Lower bounds from smaller clusters, for charges (−2, +2, −1, +1) of masses (3, 1.5, 1.5, 1)

Four point charges move in continuous three-dimensional space, with H = Σ pᵢ²/2mᵢ + Σᵢ<ⱼ qᵢqⱼ/rᵢⱼ and ħ = 1. Particles 1 to 4 have charges −2, +2, −1, +1 and masses 3, 1.5, 1.5, 1. E is the bottom of the spectrum, at zero total momentum. Labels such as 12 name groups of particles. Bound E by splitting H.

Bounds are rounded outwards (lower ones down, upper ones up). Gaps, and percentages of them, come from the printed numbers.

If H is split into pieces, E is at least the sum of their ground energies. An attraction −g/r with kinetic energy νk²/2, where the momentum k is conjugate to the separation, has the ground energy −g²/(2ν). An isolated pair has ν = 1/mᵢ + 1/mⱼ:
attracting pairs | g | ν | energy alone
12 | 4 | 1 | −8
14 | 2 | 4/3 | −1.5
23 | 2 | 4/3 | −1.5
34 | 1 | 5/3 | −0.3

Drop the repulsions (13, 24) and divide each particle's kinetic energy equally among its attractions. Rounded down, the pairs get ν₁₂ = 0.5; ν₁₄ = ν₂₃ = 2/3; ν₃₄ = 5/6, so E ≥ −½[16/0.5 + 2 × 4/(2/3) + 1/(5/6)] = −22.600. Better, particle 1 gives all to 12; 2 gives all to 12; 3 gives all to 23; 4 gives 0.67 to 14 and 0.33 to 34. Then ν₁₂ = 1; ν₁₄ = 0.67; ν₂₃ = 2/3; ν₃₄ = 0.33, and E ≥ −½[16/1 + 4/0.67 + 4/(2/3) + 1/0.33] ≥ −15.501.

At zero total momentum p₁ can be eliminated, and any combination Σcₙpₙ with cⱼ − cᵢ = 1 (and c₁ = 0) is conjugate to the separation of i and j. A semidefinite program picks
k₁₂ = p₂ + 0.45p₃ + 0.3p₄, ν₁₂ = 0.968
k₁₄ = 0.07p₂ + 0.21p₃ + p₄, ν₁₄ = 1.014
k₂₃ = −0.16p₂ + 0.84p₃ + 0.17p₄, ν₂₃ = 0.915
k₃₄ = −0.02p₂ − 0.42p₃ + 0.58p₄, ν₃₄ = 0.593
To three decimals, Σνk² is 0.997p₂² + 0.991p₃² + 1.327p₄² + 0.665p₂·p₃ + 0.659p₂·p₄ + 0.66p₃·p₄, and twice the kinetic energy is p₂² + p₃² + 1.333p₄² + 0.667p₂·p₃ + 0.667p₂·p₄ + 0.667p₃·p₄. Unrounded, the latter minus the former is positive semidefinite. So E ≥ −½[16/0.968 + 4/1.014 + 4/0.915 + 1/0.593] ≥ −13.266.

A triple can also keep part of a repulsion. Each takes a positive part of the kinetic form, which fixes its three ν (rounded here, with their shares of the isolated values; the rest of each is spent in triples that lack that pair). Its energy is at least inf (hφ)/φ for its Hamiltonian h and any φ > 0 (Barta). Here log φ is a polynomial of 255 terms in compactified distances, and Bernstein expansions verify the infimum. With optimized shares:
124: potential −2/r₁₂ − 1.94/r₁₄ + 1.94/r₂₄, with ν₁₂ = 0.4998 (50%), ν₁₄ = 0.6201 (47%), ν₂₄ = 0.3069 (18%). Its pair 12 alone would have −4.002, and the triple is above −4.0536.
123: potential −2/r₁₂ − 1.94/r₂₃ + 1.94/r₁₃, with ν₁₂ = 0.5002 (50%), ν₂₃ = 0.7694 (58%), ν₁₃ = 0.1385 (14%). Its pair 12 alone would have −3.998, and the triple is above −4.0127.
234: potential −0.06/r₂₃ − 0.45/r₃₄ + 0.06/r₂₄, with ν₂₃ = 0.1988 (15%), ν₃₄ = 0.7467 (45%), ν₂₄ = 0.2051 (12%). Its pair 34 alone would have −0.1356, and the triple is above −0.1365.
134: potential −0.06/r₁₄ − 0.55/r₃₄ + 0.06/r₁₃, with ν₁₄ = 0.3847 (29%), ν₃₄ = 0.9157 (55%), ν₁₃ = 0.1154 (12%). Its pair 34 alone would have −0.1652, and the triple is above −0.1657.
So E ≥ −4.0536 − 4.0127 − 0.1365 − 0.1657 ≥ −8.369.

From above, the separately calculated fragments 12 + 34 give E ≤ −8.300, which 200 correlated Gaussians don't improve. Relative to that energy:
pieces | E ≥ | gap | seconds
pairs, equal shares | −22.600 | 172% | –
pairs, tuned shares | −15.501 | 87% | –
pairs, mixed momenta | −13.266 | 60% | 0.02
triples | −8.369 | 0.83% | 94
Thus −8.369 ≤ E ≤ −8.300, from the row for triples. Triples close 99% of the gap that pairs leave.

The rest is uncertified. The triples' own trial energies add up to −8.301, so up to about 99% of their gap comes from bounding them, and the rest from the splitting. With the repulsions dropped, the best triples would give about −13.0. The last column is the loss, relative to |E|, of the best splitting without that triple and its copies.
triple | loss without it
124 | 18%
123 | 23%
234 | under 0.5%
134 | under 0.5%